Which types of cubic operator raise the lower bound

Example 1: the molecule C₂H₃NO (SMILES COC#N) with its O–C3–N angle at 145°, in STO-3G

The molecule C₂H₃NO (SMILES COC#N, with its heavy atoms numbered from the left), with its O–C3–N angle set to 145°. Its nuclei are fixed at these points, in Å:
C1 −0.59 1.462 0
O 0.412 0.451 0
C3 0.026 −0.763 0
N 0.368 −1.855 0
H5 −1.217 1.388 0.892
H6 −1.217 1.388 −0.892
H7 −0.055 2.409 0
We keep 22 electrons in 19 localized RHF/STO-3G orbitals, and freeze 8 core electrons. Filled in Hartree–Fock: 1 = σ(C1–O), 2 = σ(C1–H5), 3 = σ(C1–H6), 4 = σ(C1–H7), 5 = sp(O), 6 = pz(O), 7 = σ(O–C3), 8 = σ(C3–N), 9 = π(C3–N), 10 = πz(C3–N), 11 = sp(N). Empty: 12 = σ*(C1–O), 13 = σ*(C1–H5), 14 = σ*(C1–H6), 15 = σ*(C1–H7), 16 = σ*(O–C3), 17 = σ*(C3–N), 18 = π*(C3–N), 19 = πz*(C3–N).

H is the Hamiltonian in these orbitals, defined by its integrals rounded to doubles, and E₀ is its lowest singlet energy, in this finite basis and not the continuum. Energies are in millihartree, measured from the Hartree–Fock energy, rounded to −204.06551 hartree. Hartree–Fock means the solution that our iterations reach, which need not be the lowest. Bounds are proved, rounding errors included, and other numbers are only computed. The bounds are rounded outwards, and the windows between them come from the printed numbers, as do percentages. A solve can stop short of its optimum, usually by under 0.1 millihartree, so two solves of the same program can differ slightly.

A lower bound L comes from a semidefinite program that writes H − L as a sum of squares, plus terms that vanish at this electron number and spin. The P, Q and G conditions supply the squares O†O in which O is a sum of terms a_p a_q (P), of terms a†_p a†_q (Q), or of terms a†_p a_q and a constant (G). The T2′ condition supplies (C + u)†(C + u) + (C + v)(C + v)†, whose three-body parts cancel. Here C is a sum of cubic terms a†_p a_q a_r, and u and v are sums of single annihilators. We use the doublet part of T2′, in which C has spin ½ and is a sum of terms E_pq a_r, where E_pq = a†_p↑ a_q↑ + a†_p↓ a_q↓. The dual program minimizes the energy over one- and two-electron density matrices that give the vanishing terms a zero mean and no allowed square a negative one. No real state need have these relaxed density matrices. A square's mean is a quadratic form in its coefficients, so each condition says that this form's matrix has no negative eigenvalue. To write it, we normal-order the terms with respect to Hartree–Fock, and count distinct products of spin-orbital operators as orthonormal.

An upper bound comes from a trial state, for which we try two or more choices of orbitals and starting point, suggested by a rough solve with T2′, and keep the most promising. Apart from the bound, we compute the state's second-order perturbation correction, from a random sample of its terms if there are too many to sum.

A selected-CI trial state of about 2 million determinants in localized orbitals gives E₀ ≤ −272.7, and second-order perturbation theory would lower its energy by 0.19. P, Q and G give E₀ ≥ −344.4, so the window between the bounds is 71.7 wide.

The whole T2′ matrix has rows for 19³ = 6859 index triples pqr. It gives E₀ ≥ −275.9, a window of 3.2. We now build it up by type, with u and v ranging over all orbitals. We sort the orbitals into classes: n = 5, 6, 11 (filled, on one atom); f = 1–4, 7–10 (other filled); e = 12–19 (empty). A pattern such as e†ne stands for the terms a†_p a_q a_r with p in e, one of q and r in n and the other in e. Each round tries adding each of several patterns, and keeps the one that gains most per new triple. We stop after 11 rounds, or sooner if we have 94% of the whole matrix's gain or fewer than three candidates.

Before trying a change, we find the lowest and the fifth-lowest eigenvalue of the enlarged T2′ matrix at the present relaxed density matrices, in thousandths. A negative eigenvalue is a violation, and any above −0.05 is shown as 0.

We consider the patterns with a class for every index. A round's candidates are those that hold under 45% of all triples and would add something, counting as one any that would add the same triples. If that makes 20 or more, we cut them down to those that would add at least 10% to our triples, or at least 2% of all triples. If there are more than twelve candidates, we make a quick estimate of the lowest eigenvalue with each, and try the seven with the lowest ratio of that to (new triples)^0.6, and four others at random.

Round 1. We try 11 of the 18 candidates.
pattern | new triples | lowest eigenvalue | fifth
n†ne | 144 | 0 | 0
n†ee | 192 | 0 | 0
f†nn | 72 | 0 | 0
f†ff | 512 | −5.6 | −3.1
f†fe | 1024 | −8.0 | −6.6
f†ee | 512 | −14.3 | −5.2
e†nf | 384 | 0 | 0
e†ne | 384 | −1.8 | −0.3
e†ff | 512 | −10.8 | −2.8
e†fe | 1024 | −8.3 | −6.0
e†ee | 512 | −4.3 | −3.3
Gains (here and below, from the unrounded bounds), largest first: f†ee 11.5, e†fe 8.3, f†fe 8.1, e†ff 6.0, f†ff 0.69, e†ee 0.28, e†ne 0.03, n†ne 0.01, n†ee 0.01, f†nn 0.01, e†nf 0.01.
We add f†ee, which makes 512 triples and gives E₀ ≥ −332.8, a window of 60.1.

Round 2, with f†ee. We try 11 of the 17 candidates.
pattern | new triples | lowest eigenvalue | fifth
n†nn | 27 | −2.4 | −0.1
n†nf | 144 | −4.6 | −1.9
n†ne | 144 | −2.6 | −1.3
n†ff | 192 | −3.9 | −1.4
n†ee | 192 | −10.6 | −3.6
f†ne | 384 | −2.5 | −1.8
f†ff | 512 | −7.5 | −5.2
e†nn | 72 | 0 | 0
e†ne | 384 | −4.8 | −2.0
e†ff | 512 | −2.5 | −0.2
e†fe | 1024 | −11.5 | −7.6
Gains, largest first: e†fe 13.5, n†ee 11.4, e†ne 2.9, f†ff 2.8, n†nf 2.7, n†ne 1.5, n†ff 1.4, e†ff 1.1, n†nn 0.67, f†ne 0.65, e†nn 0.01.
We add n†ee, which makes 704 triples and gives E₀ ≥ −321.4, a window of 48.7.

Round 3, with f†ee and n†ee. We try 11 of the 16 candidates.
pattern | new triples | lowest eigenvalue | fifth
n†nf | 144 | −3.9 | −1.1
n†ne | 144 | −2.9 | −1.6
n†ff | 192 | −1.9 | −0.8
n†fe | 384 | −4.3 | −2.2
f†nn | 72 | −0.4 | −0.1
f†nf | 384 | −3.9 | −1.7
f†ff | 512 | −6.9 | −5.1
f†fe | 1024 | −9.7 | −7.0
e†nf | 384 | −0.3 | 0
e†fe | 1024 | −11.9 | −7.3
e†ee | 512 | −6.2 | −3.6
Gains, largest first: e†fe 12.3, f†fe 7.9, e†ee 4.9, f†ff 3.3, n†fe 2.9, n†ne 2.8, n†nf 1.7, f†nf 1.4, n†ff 0.75, e†nf 0.18, f†nn 0.17.
We add n†ne, which makes 848 triples and gives E₀ ≥ −318.6, a window of 45.9.

Round 4, with f†ee, n†ee and n†ne. We try 11 of the 15 candidates.
pattern | new triples | lowest eigenvalue | fifth
n†nn | 27 | −0.2 | −0.1
n†nf | 144 | −4.7 | −0.9
f†nf | 384 | −4.7 | −2.1
f†ne | 384 | −2.6 | −1.7
f†ff | 512 | −6.5 | −4.8
f†fe | 1024 | −10.1 | −6.9
e†nf | 384 | −0.2 | −0.1
e†ne | 384 | −4.4 | −1.8
e†ff | 512 | −8.5 | −2.7
e†fe | 1024 | −12.7 | −7.3
e†ee | 512 | −5.6 | −3.6
Gains, largest first: e†fe 12.0, f†fe 10.3, e†ff 4.6, e†ee 4.6, f†ff 3.3, e†ne 2.0, n†nf 1.7, f†nf 1.6, f†ne 0.93, e†nf 0.31, n†nn 0.19.
We add n†nf, which makes 992 triples and gives E₀ ≥ −316.9, a window of 44.2.

Round 5, with f†ee, n†ee, n†ne and n†nf. We try 11 of the 14 candidates.
pattern | new triples | lowest eigenvalue | fifth
n†nn | 27 | −1.8 | 0
n†fe | 384 | −2.1 | −1.1
f†nn | 72 | −0.5 | −0.1
f†nf | 384 | −1.9 | −1.0
f†ne | 384 | −2.9 | −1.6
f†ff | 512 | −7.6 | −5.4
f†fe | 1024 | −10.1 | −6.8
e†ne | 384 | −2.8 | −1.8
e†ff | 512 | −6.3 | −1.4
e†fe | 1024 | −12.2 | −7.1
e†ee | 512 | −5.7 | −3.9
Gains, largest first: e†fe 11.8, f†fe 10.6, e†ee 4.6, e†ff 4.5, f†ff 4.2, e†ne 1.8, n†fe 1.6, f†ne 0.99, f†nf 0.81, n†nn 0.37, f†nn 0.18.
We add n†nn, which makes 1019 triples and gives E₀ ≥ −316.6, a window of 43.9.

Round 6, with f†ee, n†ee, n†ne, n†nf and n†nn. We try 11 of the 13 candidates.
pattern | new triples | lowest eigenvalue | fifth
n†fe | 384 | −2.0 | −1.0
f†nn | 72 | −0.5 | −0.1
f†nf | 384 | −1.8 | −1.0
f†ne | 384 | −2.9 | −1.6
f†ff | 512 | −7.6 | −5.4
f†fe | 1024 | −10.1 | −6.9
e†nn | 72 | −0.2 | 0
e†ne | 384 | −2.7 | −1.6
e†ff | 512 | −6.2 | −1.3
e†fe | 1024 | −12.2 | −7.2
e†ee | 512 | −5.7 | −3.9
Gains, largest first: e†fe 11.8, f†fe 10.8, e†ff 4.7, e†ee 4.6, f†ff 4.2, e†ne 1.6, n†fe 1.5, f†ne 1.0, f†nf 0.78, f†nn 0.25, e†nn 0.18.
We add e†fe, which makes 2043 triples and gives E₀ ≥ −304.7, a window of 32.0.

Round 7, with f†ee, n†ee, n†ne, n†nf, n†nn and e†fe.
pattern | new triples | lowest eigenvalue | fifth
n†ff | 192 | −1.0 | −0.4
n†fe | 384 | −2.8 | −1.1
f†nn | 72 | −0.7 | −0.2
f†nf | 384 | −1.3 | −0.8
f†ne | 384 | −1.8 | −0.9
f†ff | 512 | −2.7 | −1.7
f†fe | 1024 | −5.2 | −3.8
e†nn | 72 | −0.2 | 0
e†nf | 384 | −0.7 | −0.2
e†ne | 384 | −2.9 | −1.2
e†ff | 512 | −5.1 | −2.5
e†ee | 512 | −3.6 | −1.9
Gains, largest first: f†fe 9.1, e†ff 5.4, e†ee 4.1, f†ff 3.0, e†ne 2.7, n†fe 2.5, f†nf 1.7, f†ne 0.86, n†ff 0.81, f†nn 0.60, e†nf 0.58, e†nn 0.19.
We add e†ff, which makes 2555 triples and gives E₀ ≥ −299.3, a window of 26.6.

Round 8, with f†ee, n†ee, n†ne, n†nf, n†nn, e†fe and e†ff.
pattern | new triples | lowest eigenvalue | fifth
n†ff | 192 | −1.1 | −0.5
n†fe | 384 | −2.3 | −1.4
f†nn | 72 | −1.0 | −0.2
f†nf | 384 | −1.2 | −0.8
f†ne | 384 | −1.5 | −1.0
f†ff | 512 | −2.7 | −1.7
f†fe | 1024 | −4.2 | −2.7
e†nn | 72 | −1.3 | −0.1
e†nf | 384 | −3.1 | −1.1
e†ne | 384 | −1.3 | −0.9
e†ee | 512 | −2.1 | −1.4
Gains, largest first: f†fe 7.4, e†nf 5.3, f†ff 3.9, n†fe 3.7, e†ee 3.4, f†ne 3.3, e†ne 2.1, f†nf 1.5, e†nn 1.3, n†ff 0.92, f†nn 0.70.
We add e†nn, which makes 2627 triples and gives E₀ ≥ −298.0, a window of 25.3.

Round 9, with f†ee, n†ee, n†ne, n†nf, n†nn, e†fe, e†ff and e†nn.
pattern | new triples | lowest eigenvalue | fifth
n†ff | 192 | −1.1 | −0.5
n†fe | 384 | −2.2 | −1.4
f†nn | 72 | −0.7 | −0.1
f†nf | 384 | −1.2 | −0.8
f†ne | 384 | −1.3 | −0.9
f†ff | 512 | −2.7 | −1.7
f†fe | 1024 | −4.1 | −2.8
e†nf | 384 | −3.7 | −1.3
e†ne | 384 | −1.4 | −0.8
e†ee | 512 | −2.1 | −1.3
Gains, largest first: f†fe 7.8, e†nf 6.4, f†ff 4.0, n†fe 3.7, f†ne 3.0, e†ee 3.0, e†ne 1.9, f†nf 1.5, n†ff 0.92, f†nn 0.61.
We add e†nf, which makes 3011 triples and gives E₀ ≥ −291.7, a window of 19.0.

Round 10, with f†ee, n†ee, n†ne, n†nf, n†nn, e†fe, e†ff, e†nn and e†nf.
pattern | new triples | lowest eigenvalue | fifth
n†ff | 192 | −1.2 | −0.6
n†fe | 384 | −2.2 | −1.1
f†nn | 72 | −0.7 | −0.2
f†nf | 384 | −1.2 | −0.9
f†ne | 384 | −1.6 | −0.8
f†ff | 512 | −2.8 | −2.1
f†fe | 1024 | −4.0 | −2.6
e†ne | 384 | −1.8 | −0.9
e†ee | 512 | −3.1 | −1.7
Gains, largest first: f†fe 6.4, f†ff 4.9, n†fe 2.4, e†ee 2.4, e†ne 1.6, f†nf 1.5, f†ne 1.3, n†ff 1.0, f†nn 0.64.
We add f†ff, which makes 3523 triples and gives E₀ ≥ −286.8, a window of 14.1.

Round 11, with f†ee, n†ee, n†ne, n†nf, n†nn, e†fe, e†ff, e†nn, e†nf and f†ff.
pattern | new triples | lowest eigenvalue | fifth
n†ff | 192 | −1.1 | −0.4
n†fe | 384 | −2.0 | −0.9
f†nn | 72 | −1.1 | −0.2
f†nf | 384 | −1.2 | −0.6
f†ne | 384 | −1.5 | −0.7
f†fe | 1024 | −2.6 | −1.5
e†ne | 384 | −1.5 | −0.8
e†ee | 512 | −1.9 | −1.3
Gains, largest first: f†fe 3.6, n†fe 2.4, e†ne 1.8, e†ee 1.8, f†nf 1.7, f†ne 1.1, f†nn 0.74, n†ff 0.70.
We add f†nn, which makes 3595 triples and gives E₀ ≥ −286.0, a window of 13.3.

So 52% of the triples gain 58.4 of the possible 68.5, or 85%.

Example 2: fulminic acid with its C–N bond stretched to 1.55 Å, in 6-31G

The definitions and methods carry over from above, with every symbol now referring to this example.

Fulminic acid (CHNO, SMILES C#[N+][O-]), with its C–N bond stretched from 1.15 to 1.55 Å. Its nuclei are fixed at these points, in Å:
C 0 0 1.438
N 0 0 −0.112
O 0 0 −1.29
H 0 0 2.48
We keep 16 electrons in 26 localized RHF/6-31G orbitals, and freeze 6 core electrons. Filled in Hartree–Fock: 1 = σ(C–N), 2 = πx(C–N), 3 = πy(C–N), 4 = σ(C–H), 5 = σ(N–O), 6 = s(O), 7 = px(O), 8 = py(O). Empty: 9 = σ*(C–N), 10 = πx*(C–N–O), 11 = πy*(C–N–O), 12 = σ*(C–H), 13 = σ*(N–O). Outer (empty, and beyond the valence shells): 14–17 = s, px, py, pz on C; 18–21 = s, px, py, pz on N; 22–25 = s, px, py, pz on O; 26 = s on H.

Energies are in millihartree, measured from the Hartree–Fock energy, rounded to −167.32262 hartree.

A selected-CI trial state of about 1 million determinants in localized orbitals gives E₀ ≤ −452.4, and second-order perturbation theory would lower its energy by 4.8. P, Q and G give E₀ ≥ −571.8, so the window between the bounds is 119.4 wide.

The whole T2′ matrix has rows for 26³ = 17576 index triples pqr. It gives E₀ ≥ −464.8, a window of 12.4. We now build it up by type, with u and v ranging over all orbitals. We sort the orbitals into classes: f = 1–8 (filled); e = 9–13 (empty valence); o = 14–26 (outer). A pattern such as o†fo stands for the terms a†_p a_q a_r with p in o, one of q and r in f and the other in o. Each round tries adding each of several patterns, and keeps the one that gains most.

We consider the patterns with a class for every index. If there are more than twelve candidates, we make a quick estimate of the lowest eigenvalue with each, and try the seven with the lowest estimates, and four others at random.

Round 1. We try 11 of the 18 candidates.
pattern | new triples | lowest eigenvalue | fifth
f†ff | 512 | −7.5 | −3.2
f†fe | 640 | −14.0 | −6.7
f†fo | 1664 | −1.5 | −1.0
f†ee | 200 | −9.7 | 0
f†eo | 1040 | 0 | 0
e†ff | 320 | −11.0 | −1.4
e†fe | 400 | −12.3 | −1.5
e†fo | 1040 | 0 | 0
e†eo | 650 | 0 | 0
o†fo | 2704 | −1.6 | −0.5
o†ee | 325 | 0 | 0
Gains (here and below, from the unrounded bounds), largest first: f†fe 3.8, e†fe 1.9, f†ee 1.5, e†ff 1.1, f†ff 0.89, o†fo 0.30, f†fo 0.18, f†eo 0.00, e†fo 0.00, e†eo 0.00, o†ee 0.00.
We add f†fe, which makes 640 triples and gives E₀ ≥ −568.0, a window of 115.6.

Round 2, with f†fe. We try 11 of the 17 candidates.
pattern | new triples | lowest eigenvalue | fifth
f†ff | 512 | −6.5 | −5.4
f†fo | 1664 | −3.9 | −3.5
f†ee | 200 | −13.3 | −3.7
f†oo | 1352 | −1.7 | −0.1
e†ff | 320 | −16.4 | −6.5
e†fe | 400 | −7.9 | −2.7
e†fo | 1040 | −2.0 | −1.7
e†ee | 125 | −10.0 | −4.9
o†ff | 832 | −3.8 | −2.7
o†ee | 325 | −1.5 | −1.1
o†oo | 2197 | −1.8 | −1.2
Gains, largest first: e†ff 6.3, o†ff 4.4, f†fo 4.2, f†ee 3.7, e†fe 3.3, f†ff 3.2, e†ee 1.8, o†oo 1.3, o†ee 0.82, e†fo 0.80, f†oo 0.14.
We add e†ff, which makes 960 triples and gives E₀ ≥ −561.7, a window of 109.3.

Round 3, with f†fe and e†ff. We try 11 of the 16 candidates.
pattern | new triples | lowest eigenvalue | fifth
f†ff | 512 | −12.0 | −6.2
f†ee | 200 | −10.0 | −2.5
f†eo | 1040 | −3.5 | −1.1
e†fe | 400 | −7.3 | −4.0
e†ee | 125 | −6.4 | −3.3
e†eo | 650 | −2.9 | −1.3
e†oo | 845 | −0.9 | −0.4
o†ff | 832 | −6.4 | −4.7
o†fe | 1040 | −3.4 | −1.9
o†fo | 2704 | −3.9 | −2.0
o†eo | 1690 | −4.5 | −3.0
Gains, largest first: o†ff 11.1, o†eo 5.8, f†ff 5.3, e†fe 4.6, f†ee 3.2, o†fo 3.2, o†fe 2.6, e†ee 2.4, e†eo 1.6, f†eo 0.84, e†oo 0.40.
We add o†ff, which makes 1792 triples and gives E₀ ≥ −550.5, a window of 98.1.

Round 4, with f†fe, e†ff and o†ff. We try 11 of the 15 candidates.
pattern | new triples | lowest eigenvalue | fifth
f†ff | 512 | −13.1 | −6.1
f†fo | 1664 | −2.6 | −1.9
f†ee | 200 | −10.4 | −2.5
f†eo | 1040 | −1.5 | −0.3
f†oo | 1352 | −1.4 | −0.2
e†fe | 400 | −6.8 | −4.2
e†fo | 1040 | −3.0 | −1.2
e†ee | 125 | −6.5 | −2.6
o†fe | 1040 | −5.0 | −2.7
o†fo | 2704 | −3.9 | −2.5
o†eo | 1690 | −4.5 | −2.7
Gains, largest first: o†fe 10.1, e†fe 9.2, f†ff 8.5, o†eo 6.6, f†fo 6.3, o†fo 4.5, f†ee 4.2, e†fo 2.9, e†ee 2.9, f†eo 0.69, f†oo 0.28.
We add o†fe, which makes 2832 triples and gives E₀ ≥ −540.5, a window of 88.1.

Round 5, with f†fe, e†ff, o†ff and o†fe. We try 11 of the 14 candidates.
pattern | new triples | lowest eigenvalue | fifth
f†ff | 512 | −13.7 | −6.4
f†fo | 1664 | −2.5 | −1.8
f†ee | 200 | −9.8 | −3.1
f†eo | 1040 | −1.3 | −0.2
e†fe | 400 | −6.7 | −4.1
e†fo | 1040 | −3.1 | −1.2
e†ee | 125 | −5.7 | −2.1
e†oo | 845 | −0.5 | −0.2
o†fo | 2704 | −4.2 | −3.1
o†ee | 325 | −2.7 | −1.5
o†eo | 1690 | −4.2 | −2.6
Gains, largest first: f†ff 10.9, e†fe 10.4, f†fo 6.7, o†eo 6.2, o†fo 6.0, f†ee 4.5, e†fo 3.3, e†ee 3.1, o†ee 2.8, f†eo 0.89, e†oo 0.73.
We add f†ff, which makes 3344 triples and gives E₀ ≥ −529.6, a window of 77.2.

Round 6, with f†fe, e†ff, o†ff, o†fe and f†ff. We try 11 of the 13 candidates.
pattern | new triples | lowest eigenvalue | fifth
f†ee | 200 | −8.5 | −3.1
f†eo | 1040 | −2.5 | −1.3
f†oo | 1352 | −2.6 | −0.6
e†fe | 400 | −7.1 | −5.0
e†fo | 1040 | −2.8 | −2.5
e†ee | 125 | −6.3 | −2.2
e†oo | 845 | −0.5 | −0.2
o†fo | 2704 | −6.2 | −3.4
o†ee | 325 | −2.6 | −1.5
o†eo | 1690 | −3.9 | −2.5
o†oo | 2197 | −1.3 | −1.2
Gains, largest first: e†fe 14.2, o†fo 9.8, f†ee 7.2, o†eo 6.2, e†fo 5.5, e†ee 3.8, o†ee 3.0, f†eo 2.4, o†oo 2.1, f†oo 1.7, e†oo 0.75.
We add e†fe, which makes 3744 triples and gives E₀ ≥ −515.4, a window of 63.0.

Round 7, with f†fe, e†ff, o†ff, o†fe, f†ff and e†fe.
pattern | new triples | lowest eigenvalue | fifth
f†fo | 1664 | −1.9 | −1.3
f†ee | 200 | −6.6 | −2.5
f†eo | 1040 | −3.2 | −1.8
f†oo | 1352 | −3.2 | −1.4
e†fo | 1040 | −3.2 | −2.2
e†ee | 125 | −6.0 | −1.4
e†eo | 650 | −1.1 | −0.8
e†oo | 845 | −0.8 | −0.2
o†fo | 2704 | −5.9 | −3.9
o†ee | 325 | −3.5 | −2.4
o†eo | 1690 | −4.0 | −2.6
o†oo | 2197 | −1.5 | −1.2
Gains, largest first: o†fo 15.1, e†fo 8.9, o†eo 6.3, f†fo 5.8, f†eo 5.8, f†ee 5.7, f†oo 4.7, o†ee 3.8, e†ee 2.9, o†oo 2.6, e†eo 2.4, e†oo 1.2.
We add o†fo, which makes 6448 triples and gives E₀ ≥ −500.4, a window of 48.0.

Round 8, with f†fe, e†ff, o†ff, o†fe, f†ff, e†fe and o†fo.
pattern | new triples | lowest eigenvalue | fifth
f†fo | 1664 | −0.9 | −0.7
f†ee | 200 | −7.7 | −2.7
f†eo | 1040 | −2.2 | −0.9
f†oo | 1352 | −0.5 | −0.2
e†fo | 1040 | −1.7 | −1.2
e†ee | 125 | −6.8 | −1.4
e†eo | 650 | −0.9 | −0.6
e†oo | 845 | −0.3 | −0.1
o†ee | 325 | −3.0 | −1.8
o†eo | 1690 | −3.2 | −1.4
o†oo | 2197 | −1.1 | −1.0
Gains, largest first: f†ee 9.0, e†fo 6.1, f†eo 5.3, o†eo 5.0, f†fo 4.2, o†ee 3.9, e†ee 2.9, e†eo 2.3, o†oo 2.2, f†oo 1.1, e†oo 0.79.
We add f†ee, which makes 6648 triples and gives E₀ ≥ −491.4, a window of 39.0.

Round 9, with f†fe, e†ff, o†ff, o†fe, f†ff, e†fe, o†fo and f†ee.
pattern | new triples | lowest eigenvalue | fifth
f†fo | 1664 | −0.6 | −0.4
f†eo | 1040 | −3.4 | −2.2
f†oo | 1352 | −0.6 | −0.3
e†fo | 1040 | −2.2 | −1.3
e†ee | 125 | −5.3 | −1.0
e†eo | 650 | −0.8 | −0.4
e†oo | 845 | −0.3 | −0.1
o†ee | 325 | −2.4 | −1.5
o†eo | 1690 | −2.1 | −1.0
o†oo | 2197 | −1.3 | −1.1
Gains, largest first: f†eo 8.5, e†fo 7.4, o†eo 4.1, o†ee 3.8, f†fo 3.2, e†ee 2.5, o†oo 2.5, e†eo 2.0, f†oo 1.3, e†oo 0.77.
We add f†eo, which makes 7688 triples and gives E₀ ≥ −482.9, a window of 30.5.

Round 10, with f†fe, e†ff, o†ff, o†fe, f†ff, e†fe, o†fo, f†ee and f†eo.
pattern | new triples | lowest eigenvalue | fifth
f†fo | 1664 | −0.6 | −0.2
f†oo | 1352 | −0.9 | −0.7
e†fo | 1040 | −1.4 | −0.7
e†ee | 125 | −5.3 | −0.8
e†eo | 650 | −1.1 | −0.3
e†oo | 845 | −0.3 | −0.1
o†ee | 325 | −2.4 | −1.6
o†eo | 1690 | −1.5 | −0.8
o†oo | 2197 | −0.9 | −0.7
Gains, largest first: e†fo 3.9, o†ee 3.9, o†eo 3.9, e†ee 2.8, f†fo 2.3, f†oo 2.3, e†eo 2.2, o†oo 2.0, e†oo 0.74.
We add e†fo, which makes 8728 triples and gives E₀ ≥ −479.0, a window of 26.6.

Round 11, with f†fe, e†ff, o†ff, o†fe, f†ff, e†fe, o†fo, f†ee, f†eo and e†fo.
pattern | new triples | lowest eigenvalue | fifth
f†fo | 1664 | −0.7 | −0.2
f†oo | 1352 | −0.7 | −0.5
e†ee | 125 | −4.6 | −0.8
e†eo | 650 | −1.0 | −0.3
e†oo | 845 | −0.3 | −0.1
o†ee | 325 | −2.3 | −1.4
o†eo | 1690 | −1.4 | −0.7
o†oo | 2197 | −0.8 | −0.6
Gains, largest first: o†ee 3.4, o†eo 3.0, e†ee 2.5, f†fo 2.1, e†eo 1.9, f†oo 1.8, o†oo 1.8, e†oo 0.62.
We add o†ee, which makes 9053 triples and gives E₀ ≥ −475.6, a window of 23.2.

So 52% of the triples gain 96.2 of the possible 107.0, or 90%.

Example 3: fulminic acid with its C–N–O angle at 160°, in 6-31G

The definitions and methods carry over from above, with every symbol now referring to this example.

Fulminic acid (CHNO, SMILES C#[N+][O-]), with its C–N–O angle set to 160°. Its nuclei are fixed at these points, in Å:
C −0.156 −1.14 0
N −0.146 0.013 0
O 0.266 1.116 0
H −0.165 −2.182 0
We keep 16 electrons in 26 localized RHF/6-31G orbitals, and freeze 6 core electrons. Filled in Hartree–Fock: 1 = σ(C–N), 2 = π(C–N), 3 = πz(C–N), 4 = σ(C–H), 5 = σ(N–O), 6 = s(O), 7 = pz(O), 8 = p(O). Empty: 9 = π*(C–N), 10 = σ*(C–N), 11 = πz*(C–N–O), 12 = σ*(C–H), 13 = σ*(N–O). Outer (empty, and beyond the valence shells): 14–17 = s, px, py, pz on C; 18–21 = s, px, py, pz on N; 22–25 = s, px, py, pz on O; 26 = s on H.

Energies are in millihartree, measured from the Hartree–Fock energy, rounded to −167.52572 hartree.

A selected-CI trial state of about 500,000 determinants in localized orbitals gives E₀ ≤ −357.8, and second-order perturbation theory would lower its energy by 4.9. P, Q and G give E₀ ≥ −455.5, so the window between the bounds is 97.7 wide.

The whole T2′ matrix has rows for 26³ = 17576 index triples pqr. It gives E₀ ≥ −366.5, a window of 8.7. We now build it up by type, with u and v ranging over all orbitals. We sort the orbitals into classes: n = 6–8 (filled, on one atom); f = 1–5 (other filled); e = 9–26 (empty). A pattern such as e†ne stands for the terms a†_p a_q a_r with p in e, one of q and r in n and the other in e, and ∗ is any orbital. Each round tries adding each of several patterns, and keeps the one that gains most.

We consider the patterns with at most one ∗. If there are more than twelve candidates, we make a quick estimate of the lowest eigenvalue with each, and try the seven with the lowest estimates, and four others at random.

Round 1. We try 11 of the 31 candidates.
pattern | new triples | lowest eigenvalue | fifth
n†nn | 27 | 0 | 0
n†e∗ | 1836 | −6.8 | −3.2
f†nf | 150 | 0 | 0
f†f∗ | 1175 | −6.8 | −5.3
f†ee | 1620 | −11.5 | −0.7
f†e∗ | 3060 | −13.7 | −7.3
e†nf | 540 | −0.3 | 0
e†ne | 1944 | −3.6 | −1.2
e†fe | 3240 | −6.9 | −3.7
e†f∗ | 4230 | −12.6 | −6.6
∗†fe | 4680 | −8.6 | −7.5
Gains (here and below, from the unrounded bounds), largest first: e†f∗ 20.2, f†e∗ 13.7, ∗†fe 13.1, f†ee 8.3, e†fe 8.2, f†f∗ 3.3, n†e∗ 3.0, e†ne 1.3, n†nn 0.00, f†nf 0.00, e†nf 0.00.
We add e†f∗, which makes 4230 triples and gives E₀ ≥ −435.3, a window of 77.5.

Round 2, with e†f∗. We try 11 of the 16 candidates.
pattern | new triples | lowest eigenvalue | fifth
n†n∗ | 441 | −16.1 | −3.6
n†ee | 972 | −7.5 | −1.0
n†e∗ | 1836 | −16.4 | −6.7
f†ne | 540 | −4.7 | −2.4
f†ee | 1620 | −10.6 | −4.2
f†e∗ | 3060 | −13.3 | −9.2
e†ne | 1944 | −6.3 | −4.7
e†n∗ | 2106 | −17.5 | −6.7
e†ee | 5832 | −10.6 | −4.4
∗†ne | 2808 | −17.5 | −7.8
∗†fe | 1440 | −7.7 | −5.4
Gains, largest first: e†n∗ 23.5, ∗†ne 23.0, f†e∗ 22.8, n†e∗ 19.5, f†ee 14.3, n†n∗ 13.4, e†ne 11.3, e†ee 10.2, ∗†fe 9.3, n†ee 5.5, f†ne 3.4.
We add e†n∗, which makes 6336 triples and gives E₀ ≥ −411.7, a window of 53.9.

Round 3, with e†f∗ and e†n∗. We try 11 of the 14 candidates.
pattern | new triples | lowest eigenvalue | fifth
n†n∗ | 441 | −9.4 | −3.8
n†fe | 540 | −2.0 | −1.7
n†f∗ | 705 | −6.3 | −3.0
n†e∗ | 1836 | −7.8 | −4.4
f†fe | 900 | −5.8 | −3.6
f†f∗ | 1175 | −9.6 | −7.3
f†ee | 1620 | −9.4 | −3.0
f†e∗ | 3060 | −12.6 | −7.1
e†ee | 5832 | −10.9 | −3.6
∗†ne | 864 | −6.9 | −3.9
∗†fe | 1440 | −6.5 | −4.2
Gains, largest first: f†e∗ 22.2, f†f∗ 17.6, n†e∗ 13.8, f†ee 13.8, n†n∗ 11.5, ∗†fe 11.4, e†ee 9.6, ∗†ne 9.3, n†f∗ 8.7, f†fe 8.3, n†fe 3.9.
We add f†e∗, which makes 9396 triples and gives E₀ ≥ −389.5, a window of 31.7.

Round 4, with e†f∗, e†n∗ and f†e∗. We try 11 of the 18 candidates.
pattern | new triples | lowest eigenvalue | fifth
n†nn | 27 | −3.0 | −0.7
n†n∗ | 441 | −4.1 | −2.7
n†fe | 540 | −1.7 | −0.6
n†f∗ | 705 | −4.2 | −1.7
n†ee | 972 | −2.8 | −1.1
n†e∗ | 1836 | −4.7 | −3.1
f†f∗ | 275 | −3.3 | −2.6
e†ee | 5832 | −4.7 | −1.7
∗†nn | 72 | −3.1 | −1.2
∗†nf | 240 | −3.3 | −2.3
∗†ff | 200 | −2.3 | −1.4
Gains, largest first: n†e∗ 11.0, e†ee 8.2, n†n∗ 8.1, f†f∗ 7.2, ∗†nf 6.1, n†ee 5.7, n†f∗ 5.4, ∗†nn 3.9, ∗†ff 3.6, n†nn 3.3, n†fe 2.1.
We add n†e∗, which makes 11232 triples and gives E₀ ≥ −378.5, a window of 20.7.

Round 5, with e†f∗, e†n∗, f†e∗ and n†e∗. We try 11 of the 14 candidates.
pattern | new triples | lowest eigenvalue | fifth
n†nn | 27 | −1.3 | −0.3
n†nf | 90 | −1.6 | −0.4
n†n∗ | 117 | −2.0 | −1.0
n†ff | 75 | −0.5 | −0.2
n†f∗ | 165 | −1.9 | −0.6
f†nn | 45 | −0.3 | −0.1
f†nf | 150 | −2.1 | −0.8
f†n∗ | 195 | −2.4 | −0.8
f†f∗ | 275 | −2.9 | −1.8
e†ee | 5832 | −4.0 | −2.2
∗†nf | 240 | −2.4 | −1.7
Gains, largest first: e†ee 8.7, f†f∗ 5.5, ∗†nf 4.2, f†n∗ 3.7, n†n∗ 3.5, f†nf 3.2, n†nn 2.1, n†f∗ 2.0, n†nf 1.3, n†ff 0.64, f†nn 0.35.
We add e†ee, which makes 17064 triples and gives E₀ ≥ −369.8, a window of 12.0.

So 97% of the triples gain 85.7 of the possible 89.0, or 96%.